Sturmian bounds for H₆⁵⁺ as a piece of the diamond lattice

Nuclei 1–6, each of charge 1, are fixed at (0,2,0), (1,1,1), (1,3,3), (2,0,0), (2,2,2) and (3,1,3), in units of 2/√3. An electron in ℝ³, at distances r₁, …, r₆ from them, has H = −½Δ − 1/r₁ − … − 1/r₆ in atomic units. We enclose its ground energy E.

Bounds are rounded outwards (lower ones down, upper ones up), and the ratios Mv/v up for E's lower bound and down for its upper one. Gaps and percentages of −E come from the printed bounds.

The point group C₂h makes the sites within {1,3,4,6} and {2,5} equivalent. The table gives the distances Rᵢⱼ, the potential of the other charges Zⱼ, and ⟨H⟩ (rounded up) in each nucleus's own 1s orbital. Distances, overlaps and matrices are shown rounded, but used unrounded.
site | to 1 | to 2 | to 3 | to 4 | to 5 | to 6 | Σ Zⱼ/Rᵢⱼ | 1s energy
1 | 0 | 2 | 3.83 | 3.27 | 3.27 | 5.03 | 1.57 | −2.04
2 | 2 | 0 | 3.27 | 2 | 2 | 3.27 | 2.11 | −2.52
Site 2 gives E ≤ −2.52, and merging all 6 units of charge gives E ≥ −18.

In the inner product of −½Δ + k²/2, k/rᵢ = Σₙ Pᵢₙ/n, where Pᵢₙ projects on the n² Sturmians of shell n about site i (hydrogen orbitals, all with exponent k). So H ≥ −k²/2 exactly when K = Σ ZᵢPᵢₙ/n is at most k (Birman–Schwinger). Past shell N, replacing 1/n by 1/(N+1) raises K and gives a lower bound on E, while replacing it by 0 gives an upper bound. As Σₙ Pᵢₙ = 1, either leaves a finite matrix.

For N = 1, K ≤ 3 + ½Σ ZᵢPᵢ₁, and that sum's nonzero eigenvalues are those of Mᵢⱼ = S(Rᵢⱼ)Zⱼ, with the overlap S(R) = (1+kR)e^(−kR). For a positive v, the top one lies between the least and greatest (Mv)ᵢ/vᵢ (Collatz–Wielandt). At k = 3.55, S(2) = 0.0067 and the rest are under 0.0005. With v = 1 the greatest ratio is 1.021. So K ≤ 3 + 1.021/2 ≤ 3.55, and E ≥ −6.30125.
For the upper bound, K ≥ Σ ZᵢPᵢ₁. At k = 1.47, S(2) = 0.208, S(3.27) = 0.048, S(3.83) = 0.024 and S(5.03) = 0.0051. Here are M, with its columns summed over equivalent sites, and a v:
M | 1,3,4,6 | 2,5 | v | Mv/v
1 | 1.077 | 0.256 | 3 | 1.503
2 | 0.512 | 1.208 | 5 | 1.515
So K reaches 1.503 ≥ 1.47, and E ≤ −1.08045.

More shells, with k tuned, give these bounds in interval arithmetic. Only functions invariant under C₂h are needed, as the ground state is positive.
N | functions | tail 6/(N+1) | lower | upper | gap/(−E) | time
1 | 2 | 3 | −6.16 | −1.11 | 186% | 10 ms
2 | 9 | 2 | −3.70 | −1.61 | 77% | 10 ms
3 | 24 | 3/2 | −2.98 | −2.09 | 33% | 9 ms
4 | 50 | 6/5 | −2.81 | −2.45 | 13% | 20 ms
6 | 147 | 6/7 | −2.742 | −2.684 | 2.1% | 30 ms
8 | 324 | 2/3 | −2.731 | −2.709 | 0.81% | 0.1 s
12 | 1014 | 6/13 | −2.7251 | −2.7186 | 0.24% | 1.7 s
15 | 1920 | 3/8 | −2.7240 | −2.7205 | 0.13% | 7.1 s
From N = 8 to 15 the gap falls like N^−2.9. The upper bound passes site 2's −2.52 by N = 6. An uncertified Ritz calculation in 294 Gaussians gives −2.7227.

A cut only misprices the weight beyond it. Here, uncertified, are the N = 15 trial state's weights ⟨Pᵢₙ⟩ in percent, the Gaussians' ⟨1/rᵢ⟩ = −∂E/∂Zᵢ, and the same derivative of the N = 2 lower bound.
site | n=1 | 2 | 3 | 4 | 5 | 6 | n>6 | ⟨1/rᵢ⟩ | at N=2
1 | 2.9 | 9.4 | 23.5 | 30.9 | 19.3 | 7.2 | 6.8 | 0.416 | 0.958
2 | 33.2 | 30.2 | 20.5 | 11.4 | 2.7 | 0.6 | 1.4 | 0.844 | 1.43
So ⟨−½Δ⟩ ≈ −2.723 + 4×0.416 + 2×0.844 ≈ 0.63. Cutting only some sites from 8 shells to 2 drops the lower bound from −2.731 to −3.426 for {1,3,4,6} (26% of −E) and −2.799 for {2,5} (2.5%).

Changing the charge of {2,5}, at N = 8:
charge | E
0.25 | [−1.682, −1.663]
0.5 | [−1.983, −1.967]
0.75 | [−2.331, −2.316]
1 | [−2.731, −2.709]
1.25 | [−3.184, −3.144]
1.5 | [−3.689, −3.619]
E is concave in it, with slope −2⟨1/r₂⟩. So the chords from 1 to 0.75 and 1.25 prove 0.75 ≤ ⟨1/r₂⟩ ≤ 0.950.